The monomer–dimer gas on a two-dimensional net with coordination 4 and 6

The infinite net has sites A, B, C and D in each cell (r₁,r₂). The bonds are A–B, A–C, A–C(0,−1), A–D(1,−1), B–B(0,1), B–C, B–D, B–D(0,−1), C–C(0,1), C–D and their translates, where a bare letter means cell 0. Dimers cover bonds, no two sharing a site, with activity z = 2. Bound the pressure p = lim (ln Z)/N per site.

Bounds are rounded outwards (lower ones down, upper ones up). Gaps and percentages come from the printed numbers.

By Heilmann–Lieb the matching polynomial's roots are real, with squares x ≤ 4(6 − 1) = 20. So p is the mean of g(x) = ½ ln(1 + 2x), whose derivatives alternate in sign. By Godsil, ⟨xᵏ⟩ counts closed walks of length 2k on the tree of self-avoiding paths.

From A or D, the paths of 1, 2, … steps number 4, 18, 74, 272, 976, and the closed walks of 2, 4, … steps 4, 4² + 3×5 + 3 = 34, 4³ + 2×4×18 + 3×5² + 3² + 74 = 366, then 4380 and 55508.
From B or C, the paths of 1, 2, … steps number 6, 24, 88, 322, 1142, and the closed walks of 2, 4, … steps 6, 6² + 3×3 + 3×5 = 60, 6³ + 2×6×24 + 3×3² + 3×5² + 88 = 694, then 8614 and 111422.
With four rings of 3 bonds per cell, the mean first departs from that on the tree of all non-reversing paths at k = 3: 536 − 6×4/4 = 530.

For k = 0, 1, …, the moments mₖ = ⟨xᵏ⟩ begin 1, 5, 47, 530, 6497, 83465, 1104512, 14916396. The means of (20 − x)xᵏ begin 15, 53, 410, 4103, 46475, 564788.

A Gauss, Radau or Lobatto rule replaces the spectrum by a few weighted nodes with the same moments up to order K, fixing none, one or both ends of x's range as nodes. The others are the roots of a polynomial that is orthogonal under the weight which vanishes at those ends. The rule integrates a Hermite interpolant of g, whose remainder has one sign, so rules with a node at 0 give lower bounds and the others upper bounds.
K = 1: Lobatto gives (3/4) g(0) + (1/4) g(20), so p ≥ 0.464.
   Gauss gives g(5), so p ≤ 1.199.
K = 2: Radau gives (22/47) g(0) + (25/47) g(47/5), so p ≥ 0.794.
   Radau gives (225/247) g(53/15) + (22/247) g(20) ≈ 0.9509 + 0.1654, so p ≤ 1.117.
K = 3: Lobatto gives 0.4074 g(0) + 0.55864 g(410/53) + 0.03392 g(20) ≈ 0 + 0.7826 + 0.0630, so p ≥ 0.845.
   Gauss, from the roots of 22x² − 295x + 441, gives 0.6708 g(1.714) + 0.3292 g(11.70) ≈ 0.499 + 0.526, so p ≤ 1.025.
K = 4: Radau, from the roots of 147x² − 2525x + 8153, gives 0.2989 g(0) + 0.4699 g(4.311) + 0.23117 g(12.866) ≈ 0 + 0.5319 + 0.3798, so p ≥ 0.911.
   Radau, from the roots of 3341x² − 39815x + 49359, gives 0.61819 g(1.4055) + 0.3694 g(10.51) + 0.01240 g(20) ≈ 0.414 + 0.571 + 0.023, so p ≤ 1.008.
K = 5: Lobatto, from the roots of 16453x² − 260315x + 740047, gives 0.2736 g(0) + 0.4563 g(3.715) + 0.2657 g(12.11) + 0.004386 g(20) ≈ 0 + 0.486 + 0.429 + 0.008, so p ≥ 0.923.
   Gauss, from the roots of 2437x³ − 51115x² + 259263x − 185520, gives 0.4893 g(0.8533) + 0.3355 g(6.597) + 0.1752 g(13.52) ≈ 0.244 + 0.445 + 0.292, so p ≤ 0.981.
K = 6: Radau, from the roots of 3092x³ − 76403x² + 527333x − 875957, gives 0.2186 g(0) + 0.3899 g(2.436) + 0.2514 g(8.354) + 0.1401 g(13.92) ≈ 0 + 0.345 + 0.361 + 0.235, so p ≥ 0.941.
   Radau, from the roots of 202487x³ − 3984576x² + 18413578x − 11536509, gives 0.4584 g(0.7408) + 0.3378 g(5.898) + 0.2023 g(13.04) + 0.001501 g(20) ≈ 0.208 + 0.431 + 0.334 + 0.003, so p ≤ 0.976.

Gaps are relative to the last row's midpoint, p ≈ 0.957, and some odd K are skipped.
K | p ≥ | p ≤ | gap/p
6 | 0.941 | 0.976 | 3.7%
7 | 0.945 | 0.967 | 2.3%
8 | 0.951 | 0.965 | 1.5%
10 | 0.9549 | 0.9602 | 0.55%
12 | 0.9563 | 0.9585 | 0.23%
These rules and 12 exact moments took 1 s. The Mayer series begins 5 − 47 + 2120/3 − 12994 ≈ −12329, with growing terms. Over a range of z, K = 8 gives:
z | p ≥ | p ≤
1/2 | 0.50821 | 0.50875
1 | 0.7146 | 0.7181
2 | 0.951 | 0.965
4 | 1.209 | 1.244
8 | 1.481 | 1.548
20 | 1.850 | 1.977

The covered share of the sites is ρ = ⟨zx/(1 + zx)⟩. Its derivatives in x alternate too, and the rules without the top node are Padé approximants. These are the first few.
ρ ≤ 5z/(1 + 5z) ≤ 0.9091
ρ ≥ 25z/(5 + 47z) ≥ 0.5050
ρ ≤ (110z + 441z²)/(22 + 295z + 441z²) ≤ 0.8351
ρ ≥ (735z + 5716z²)/(147 + 2525z + 8153z²) ≥ 0.6436
ρ ≤ (12185z + 141036z² + 185520z³)/(2437 + 51115z + 259263z² + 185520z³) ≤ 0.7894
K = 12 gives 0.7336 ≤ ρ ≤ 0.7436. The Bethe approximation, which ignores rings, gives p ≈ 0.9605, and that lies 0.21% of p above the upper bound.